Sharing out the kinetic energy in H₁₄¹³⁺ as a staggered hexagonal dumbbell

Nucleus 1 (charge 1) is at (0,0,0.25); nucleus 2 (charge 1) is at (0,0,−0.25); nuclei 3–8 (charge 1) are at height z = 0.5, 0.5 from the z axis, at azimuths 0°, 60°, …, 300°; nuclei 9–14 (charge 1) are at height z = −0.5, 0.5 from the z axis, at azimuths 30°, 90°, …, 330°. They are held fixed. An electron in ℝ³, at distances r₁, …, r₁₄ from them, has H = −½Δ − 1/r₁ − … − 1/r₁₄ in atomic units. How well do fragments of fewer than 14 nuclei bound its ground energy E from below?

Bounds are rounded outwards (lower ones down, upper ones up). Gaps, and the percentages of them closed, come from the printed bounds.

The point group D₆d makes the sites within {1,2} and {3–14} equivalent. The distances are
site | to 1,2 | to 3–14
1 | 0.5 | 0.559 (×6), 0.901 (×6)
3 | 0.559, 0.901 | 0.5 (×2), 0.866 (×2), 1, 1.03 (×2), 1.22 (×2), 1.39 (×2)

If H is an average of Hamiltonians with charges on fewer sites, E is at least the average of their ground energies, since H's ground state is a trial state for each of these fragments. If each fragment's weight is shared among its images under D₆d, it's enough to match the total charges 2 on {1,2} and 12 on {3–14}. Single atoms do best with charge 14 each and the weights 1/7 and 6/7, which gives E ≥ −98. For more sites, a search with linear programs picks weights, and charges in steps of 1. Beyond pairs it skips some sets of sites, favouring the most spread out. Pairs are certified in spheroidal coordinates, larger fragments by Birman–Schwinger.

With nearest-neighbour pairs:
−½Δ − 7/r₁ − 7/r₂ (sites 0.5 apart) ≥ −41.49, weight 1/7
−½Δ − 7/r₃ − 7/r₄ (sites 0.5 apart) ≥ −41.49, weight 6/7
The charges add up: (1/7)(14) = 2 on {1,2}; (6/7)(14) = 12 on {3–14}. So E ≥ −(1/7)(41.49) − (6/7)(41.49) ≥ −41.49.

With all pairs:
−½Δ − 7/r₁ − 7/r₉ (sites 0.901 apart) ≥ −32.74, weight 2/7
−½Δ − 7/r₃ − 7/r₁₁ (sites 1.39 apart) ≥ −29.57, weight 5/7
The charges add up: (2/7)(7) = 2 on {1,2}; (2/7)(7) + (5/7)(14) = 12 on {3–14}. So E ≥ −(2/7)(32.74) − (5/7)(29.57) ≥ −30.48.

With triples:
−½Δ − 5/r₁ − 5/r₉ − 5/r₁₂ (sites 0.901, 0.901, 1 apart) ≥ −24.99, weight 2/5
−½Δ − 4/r₃ − 4/r₆ − 4/r₁₀ (sites 1, 1.22, 1.22 apart) ≥ −16.32, weight 1/3
−½Δ − 5/r₃ − 5/r₆ − 5/r₁₀ ≥ −22.45, weight 4/15
The charges add up: (2/5)(5) = 2 on {1,2}; (2/5)(10) + (1/3)(12) + (4/15)(15) = 12 on {3–14}. So E ≥ −(2/5)(24.99) − (1/3)(16.32) − (4/15)(22.45) ≥ −21.43.

With quadruples:
−½Δ − 3/r₁ − 4/r₃ − 4/r₁₀ − 4/r₁₂ (sites 0.559, 0.901, 0.901, 1.22, 1.39, 0.866 apart) ≥ −21.81, weight 1/3
−½Δ − 3/r₁ − 2/r₃ − 3/r₁₀ − 3/r₁₃ (sites 0.559, 0.901, 0.901, 1.22, 1.22, 1 apart) ≥ −15.18, weight 1/3
−½Δ − 4/r₃ − 4/r₆ − 4/r₁₀ − 4/r₁₃ (sites 1, 1.22, 1.22, 1.22, 1.22, 1 apart) ≥ −20.35, weight 1/3
The charges add up: (1/3)(3) + (1/3)(3) = 2 on {1,2}; (1/3)(12) + (1/3)(8) + (1/3)(16) = 12 on {3–14}. So E ≥ −(1/3)(21.81) − (1/3)(15.18) − (1/3)(20.35) ≥ −19.12.

All 14 nuclei together, with 17 Sturmian shells each, give −17.6494 ≤ E ≤ −17.6472 in 3.1 s. Gaps are measured from −17.6472.
fragments | site sets tried | lower | gap/(−E) | previous gap closed | added time
atoms | 2 | −98 | 455% | – | –
nearest-neighbour pairs | 2 | −41.49 | 135% | 70% | 90 ms
all pairs | 9 | −30.48 | 73% | 46% | 0.5 s
triples | 8 | −21.43 | 21% | 71% | 13 s
quadruples | 10 | −19.12 | 8.3% | 61% | 13 s

By weight, the chosen pairs are 1.25 apart, against 0.924 over all 91 pairs. Searching again without one pair and its equivalents takes −30.48 to −31.28 for {1,9} and −31.00 for {3,11}. The pair bound lets each fragment choose its own state, with these uncertified moments:
state | ⟨−½Δ⟩ | ⟨1/r⟩ at 1,2 | ⟨1/r⟩ at 3–14
{1,9}, charges 7, 7 | 22.7 | 3.96 | 3.96
{3,11}, charges 7, 7 | 24.3 | – | 3.85
all 14 | 3.5 | 2.25 | 1.39
On average they pay 23.8 of kinetic energy for 54.3 of attraction, where the real state pays 3.5 for 21.1.